Conserved strings in an Ising model with transverse fields on some sites on a square with a triangular roof

Each site has a spin ½ with Pauli matrices X, Y, Z, and a string is a product of these. Find the lowest eigenvalue E₀, and the next, of
  (a) H = −Z₁Z₂ − Z₁Z₄ − Z₁Z₅ − Z₂Z₃ − Z₂Z₅ − Z₃Z₄ − 2X₅
  (b) H = −4Z₁Z₂ − Z₁Z₄ − Z₁Z₅ − Z₂Z₃ − Z₂Z₅ − Z₃Z₄ − X₂
  (c) H = 4Z₁Z₂ + 2Z₁Z₄ + 3Z₁Z₅ + 2Z₂Z₃ + 3Z₂Z₅ + 2Z₃Z₄ − 2X₂ − 3X₄
  (d) H = 2Z₁Z₂ + 3Z₁Z₄ + Z₁Z₅ + Z₂Z₃ + 3Z₂Z₅ + 3Z₃Z₄ − X₅

Lower bounds are rounded down. Percentages come from the rounded numbers as printed.

(a) A sum Σ aP of mutually anticommuting strings squares to Σ a², so it is at least −√(Σ a²). Splitting the terms into such groups,
  −2X₅ − Z₁Z₅ ≥ −√(4 + 1) = −√5
  −Z₁Z₂ − Z₂Z₃ − Z₁Z₄ − Z₃Z₄ − Z₂Z₅ ≥ −5 (term by term)
and E₀ ≥ −5 − √5 ≥ −7.2361.

The independent strings q₁ = Z₁Z₂, q₂ = Z₂Z₃ and q₃ = Z₁Z₄ commute with each other and with every term, so each can be set to ±1. Since Z₂Z₅ = q₁·Z₁Z₅, Z₁Z₂ = q₁, Z₁Z₄ = q₃, Z₂Z₃ = q₂, Z₃Z₄ = q₁q₂q₃,
  H = −q₁ − q₃ − q₂ − q₁q₂q₃ + (−1 − q₁)Z₁Z₅ − 2X₅.
Here Z₁Z₅ and X₅ anticommute. In a sector their sum is traceless, and gives a square root with either sign.

Each row is a sector. Its lowest level is the constant, if any, minus the length of each vector of coefficients.
q₁ q₂ q₃ | constant | coefficients of Z₁Z₅, X₅ | lowest level
+ + + | −4 | (−2, −2) | −4 − 2√2 ≈ −6.828
+ + − | 0 | (−2, −2) | −2√2 ≈ −2.828
+ − + | 0 | (−2, −2) | −2√2 ≈ −2.828
+ − − | 0 | (−2, −2) | −2√2 ≈ −2.828
− + + | 0 | (0, −2) | −2
− + − | 0 | (0, −2) | −2
− − + | 0 | (0, −2) | −2
− − − | 4 | (0, −2) | 2

Each choice of the q's and of the roots' signs holds two states. So E₀ = −4 − 2√2 ≈ −6.8284, with two states. The next level is −2√2, and the gap is 4. The first bound was 6.0% too low.

(b) Grouping the terms,
  −X₂ − 4Z₁Z₂ ≥ −√(1 + 16) = −√17
  −Z₂Z₃ − Z₁Z₄ − Z₃Z₄ − Z₁Z₅ − Z₂Z₅ ≥ −5 (term by term)
and E₀ ≥ −5 − √17 ≥ −9.1232.

The independent strings q₁ = Z₁Z₃, q₂ = Z₁Z₄ and q₃ = Z₁Z₅ commute with each other and with every term, so each can be set to ±1. Since Z₂Z₃ = q₁·Z₁Z₂, Z₂Z₅ = q₃·Z₁Z₂, Z₁Z₄ = q₂, Z₁Z₅ = q₃, Z₃Z₄ = q₁q₂,
  H = −q₂ − q₃ − q₁q₂ + (−4 − q₁ − q₃)Z₁Z₂ − X₂.
Here Z₁Z₂ and X₂ anticommute. In a sector their sum is traceless, and gives a square root with either sign.

q₁ q₂ q₃ | constant | coefficients of Z₁Z₂, X₂ | lowest level
+ + + | −3 | (−6, −1) | −3 − √37 ≈ −9.083
+ + − | −1 | (−4, −1) | −1 − √17 ≈ −5.123
+ − + | 1 | (−6, −1) | 1 − √37 ≈ −5.083
+ − − | 3 | (−4, −1) | 3 − √17 ≈ −1.123
− + + | −1 | (−4, −1) | −1 − √17 ≈ −5.123
− + − | 1 | (−2, −1) | 1 − √5 ≈ −1.236
− − + | −1 | (−4, −1) | −1 − √17 ≈ −5.123
− − − | 1 | (−2, −1) | 1 − √5 ≈ −1.236

Each choice of the q's and of the roots' signs holds two states. So E₀ = −3 − √37 ≈ −9.0828, with two states. The next level is −1 − √17, and the gap is 2 − √17 + √37 ≈ 3.9597. The first bound was 0.44% too low.

(c) Grouping the terms,
  −2X₂ + 4Z₁Z₂ ≥ −√(4 + 16) = −2√5
  −3X₄ + 2Z₁Z₄ ≥ −√(9 + 4) = −√13
  2Z₂Z₃ + 2Z₃Z₄ + 3Z₁Z₅ + 3Z₂Z₅ ≥ −10 (term by term)
and E₀ ≥ −10 − 2√5 − √13 ≥ −18.0777.

The independent strings q₁ = Z₁Z₃ and q₂ = Z₁Z₅ commute with each other and with every term, so each can be set to ±1. Since Z₂Z₃ = q₁·Z₁Z₂, Z₂Z₅ = q₂·Z₁Z₂, Z₃Z₄ = q₁·Z₁Z₄, Z₁Z₅ = q₂,
  H = 3q₂ + (4 + 2q₁ + 3q₂)Z₁Z₂ − 2X₂ + (2 + 2q₁)Z₁Z₄ − 3X₄.
Here Z₁Z₂ and X₂ anticommute, and Z₁Z₄ and X₄ anticommute, while the two groups commute. In a sector both groups and their product are traceless, so each gives a square root with either sign.

q₁ q₂ | constant | coefficients of Z₁Z₂, X₂ | coefficients of Z₁Z₄, X₄ | lowest level
+ + | 3 | (9, −2) | (4, −3) | −2 − √85 ≈ −11.220
+ − | −3 | (3, −2) | (4, −3) | −8 − √13 ≈ −11.606
− + | 3 | (5, −2) | (0, −3) | −√29 ≈ −5.385
− − | −3 | (−1, −2) | (0, −3) | −6 − √5 ≈ −8.236

Each choice of the q's and of the roots' signs holds two states. So E₀ = −8 − √13 ≈ −11.6056, with two states. The next level is −2 − √85, and the gap is 6 + √13 − √85 ≈ 0.3860. The first bound was 56% too low.

(d) Grouping the terms,
  −X₅ + 3Z₂Z₅ ≥ −√(1 + 9) = −√10
  2Z₁Z₂ + Z₂Z₃ + 3Z₁Z₄ + 3Z₃Z₄ + Z₁Z₅ ≥ −10 (term by term)
and E₀ ≥ −10 − √10 ≥ −13.1623.

The independent strings q₁ = Z₁Z₂, q₂ = Z₂Z₃ and q₃ = Z₁Z₄ commute with each other and with every term, so each can be set to ±1. Since Z₂Z₅ = q₁·Z₁Z₅, Z₁Z₂ = q₁, Z₁Z₄ = q₃, Z₂Z₃ = q₂, Z₃Z₄ = q₁q₂q₃,
  H = 2q₁ + 3q₃ + q₂ + 3q₁q₂q₃ + (1 + 3q₁)Z₁Z₅ − X₅.
Here Z₁Z₅ and X₅ anticommute. In a sector their sum is traceless, and gives a square root with either sign.

q₁ q₂ q₃ | constant | coefficients of Z₁Z₅, X₅ | lowest level
+ + + | 9 | (4, −1) | 9 − √17 ≈ 4.877
+ + − | −3 | (4, −1) | −3 − √17 ≈ −7.123
+ − + | 1 | (4, −1) | 1 − √17 ≈ −3.123
+ − − | 1 | (4, −1) | 1 − √17 ≈ −3.123
− + + | −1 | (−2, −1) | −1 − √5 ≈ −3.236
− + − | −1 | (−2, −1) | −1 − √5 ≈ −3.236
− − + | 3 | (−2, −1) | 3 − √5 ≈ 0.764
− − − | −9 | (−2, −1) | −9 − √5 ≈ −11.236

Each choice of the q's and of the roots' signs holds two states. So E₀ = −9 − √5 ≈ −11.2361, with two states. The next level is −3 − √17, and the gap is 6 + √5 − √17 ≈ 4.1130. The first bound was 17% too low.